Bounds on the magnetization curve of the mixed-spin (1/2, 1) Heisenberg antiferromagnet on the square-kagome lattice with the diagonals of its squares, J = (1, 1/3, 1/2)

Spins 1/2 (A sites) and 1 (B sites) sit on the infinite square-kagome lattice with the diagonals of its squares. Its 2D cell has six sites (A1 to A4, B1, B2), and B2(−1,0) is B2 shifted by (−1,0) cells. Each cell's 14 bonds form three symmetry classes:
class 1, J₁ = 1: A1–B1, A1–B2(−1,0), A2–B1(0,−1), A2–B2, A3–B1(0,−1), A3–B2(−1,0), A4–B1, A4–B2 (making a connected net)
class 2, J₂ = 1/3: A1–A3, A1–A4, A2–A3, A2–A4 (making squares)
class 3, J₃ = 1/2: A1–A2, A3–A4 (diagonals, making dimers)
H = Σ J Sᵢ·Sⱼ − h Σ Sᶻᵢ counts each bond once, with ħ = 1. Bound the ground-state energy per site e at every h ≥ 0, and the field h* at which all spins become polarized.

Decimal bounds and ranges are rounded outwards (lower ends down, upper ends up). Gaps and the trial energy's size come from the rounded bounds.

Let c₁, c₂, c₃ be the mean of ⟨S·S⟩ over each class, and m that of ⟨Sᶻ⟩, which by site letter is m = (2/3)m(A) + (1/3)m(B). Then e = (4/3)c₁ + (2/9)c₂ + (1/6)c₃ − hm. A piece with total spin T has Tᶻ ≤ T, so any rising line under its levels, plotted against T, is an operator inequality in Tᶻ. Averaged over the piece's symmetry copies, it holds for these means in any state. S₁, S₂, … are a piece's spins as listed, and a sum of spins shares its letter with its quantum number.

The bond A1–B1 has levels −1, 1/2 at T = 1/2, 3/2, so c₁ ≥ max[−1, (3/2)m(A) + (3/2)m(B) − 7/4].
The bond A1–A3 has levels −3/4, 1/4 at T = 0, 1, so c₂ ≥ max[−3/4, 2m(A) − 3/4].
The bond A1–A2 likewise gives c₃ ≥ max[−3/4, 2m(A) − 3/4].
(a) On the triangle {A1, A4, B1}, T = S₁+S₂+S₃ gives S₁·S₂ + S₁·S₃ + S₂·S₃ = (1/2)T(T+1) − 7/4. Its lowest level for each T is −7/4, −3/4, 5/4 at T = 0, 1, 2, and Tᶻ averages to 2m(A) + m(B). So
  2c₁ + c₂ ≥ max[−7/4, 2m(A) + m(B) − 7/4, 4m(A) + 2m(B) − 11/4].
(b) On the triangle {A1, A3, A4}, K = S₂+S₃ and T = S₁+K give −2S₁·K + S₂·S₃ = −T(T+1) + (3/2)K(K+1). Its lowest level for each T is −3/4, −3/4 at T = 1/2, 3/2, and Tᶻ averages to 3m(A). So
  −4c₂ + c₃ ≥ −3/4.
(c) On the bow tie {B1, A1, A4, A2(0,1), A3(0,1)}, K = S₂+S₃, L = S₄+S₅, M = K+L and T = S₁+M give S₁·M + S₄·S₅ + S₂·S₃ = (1/2)T(T+1) − (1/2)M(M+1) + (1/2)L(L+1) + (1/2)K(K+1) − 5/2. Its lowest level for each T is −5/2, −5/2, −1/2, 5/2 at T = 0, 1, 2, 3, and Tᶻ averages to 4m(A) + m(B). So
  4c₁ + 2c₂ ≥ max[−5/2, 8m(A) + 2m(B) − 9/2, 12m(A) + 3m(B) − 13/2].

Minimizing e under these, with c₁ ≤ 1/2, c₂ ≤ 1/4, c₃ ≤ 1/4, |m(A)| ≤ 1/2 and |m(B)| ≤ 1, gives a broken line:
h | optimal c₁, c₂, c₃ | optimal m(A), m(B) | e ≥
0 to 2 | −5/8, 0, −3/4 | 0, 1/2 | −23/24 − (1/6)h
2 to 34/15 | −7/16, 0, −3/4 | 0, 7/8 | −17/24 − (7/24)h
34/15 to 62/15 | −2/5, 1/20, −11/20 | 1/10, 4/5 | −221/360 − (1/3)h
above 62/15 | 1/2, 1/4, 1/4 | 1/2, 1 | 55/72 − (2/3)h
As e is concave in h, and its slope is at least −2/3, only the corners need proof, each by a positive combination of the inequalities:
  h = 0: e = (1/18)c₃ + (1/9)(−4c₂ + c₃) + (2/3)(2c₁ + c₂) ≥ −1/24 − 1/12 − 5/6 = −23/24
  h = 2: e = (1/18)c₃ + (2/3)(2c₁ + c₂ − 2m(A) − m(B)) + (1/9)(−4c₂ + c₃) ≥ −1/24 − 7/6 − 1/12 = −31/24
  h = 34/15: e = (2/45)(2c₁ − 3m(A) − 3m(B)) + (1/15)(c₃ − 2m(A)) + (28/45)(2c₁ + c₂ − 2m(A) − m(B)) + (1/10)(−4c₂ + c₃) ≥ −7/45 − 1/20 − 49/45 − 3/40 = −493/360
  h = 62/15: e = (2/45)(2c₁ − 3m(A) − 3m(B)) + (1/15)(c₃ − 2m(A)) + (28/45)(2c₁ + c₂ − 4m(A) − 2m(B)) + (1/10)(−4c₂ + c₃) ≥ −7/45 − 1/20 − 77/45 − 3/40 = −239/120

Trial states give upper bounds. In the cone state the spins have azimuth 0° at A1, 0° at A2, 0° at A3, 0° at A4, 180° at B1, 180° at B2 in every cell, and one polar angle θ. So e ≤ −(41/72) sin²θ + (55/72) cos²θ − (2/3)h cos θ, which is least at cos θ = (1/4)h, up to 1.
State 1 has B1 and B2 down and the rest up: c₁ = −1/2, c₂ = 1/4, c₃ = 1/4 and m = 0, so e ≤ −41/72.
State 2 has all spins up: c₁ = 1/2, c₂ = 1/4, c₃ = 1/4 and m = 2/3, so e ≤ 55/72 − (2/3)h.

The pieces are added one at a time below. Gaps are relative to 0.569, the size of the trial energy at h = 0. The last column is what the inequalities allow once e is at most the trial energy, before that is rounded.
h | e ≥ from bonds | with (a) | with (b) | with (c) | e ≤ | gap | m over its saturated value
0 | −1.625 | −1.403 | −1.292 | −0.959 | −0.569 (state 1) | 69% | ≤ 0.52
1 | −1.792 | −1.403 | −1.292 | −1.125 | −0.652 (cone) | 83% | ≤ 0.65
2 | −1.959 | −1.403 | −1.292 | −1.292 | −0.902 (cone) | 69% | ≤ 0.77
3 | −2.237 | −1.681 | −1.614 | −1.614 | −1.319 (cone) | 52% | 0.18 to 0.89
4 | −2.570 | −2.014 | −1.948 | −1.948 | −1.902 (state 2) | 8.1% | 0.46 to 1.00

Above h = 62/15 the lower bound equals the polarized state's energy, so h* ≤ 62/15. The cone is lower than that state up to h = 4. So 4.000 ≤ h* ≤ 4.134.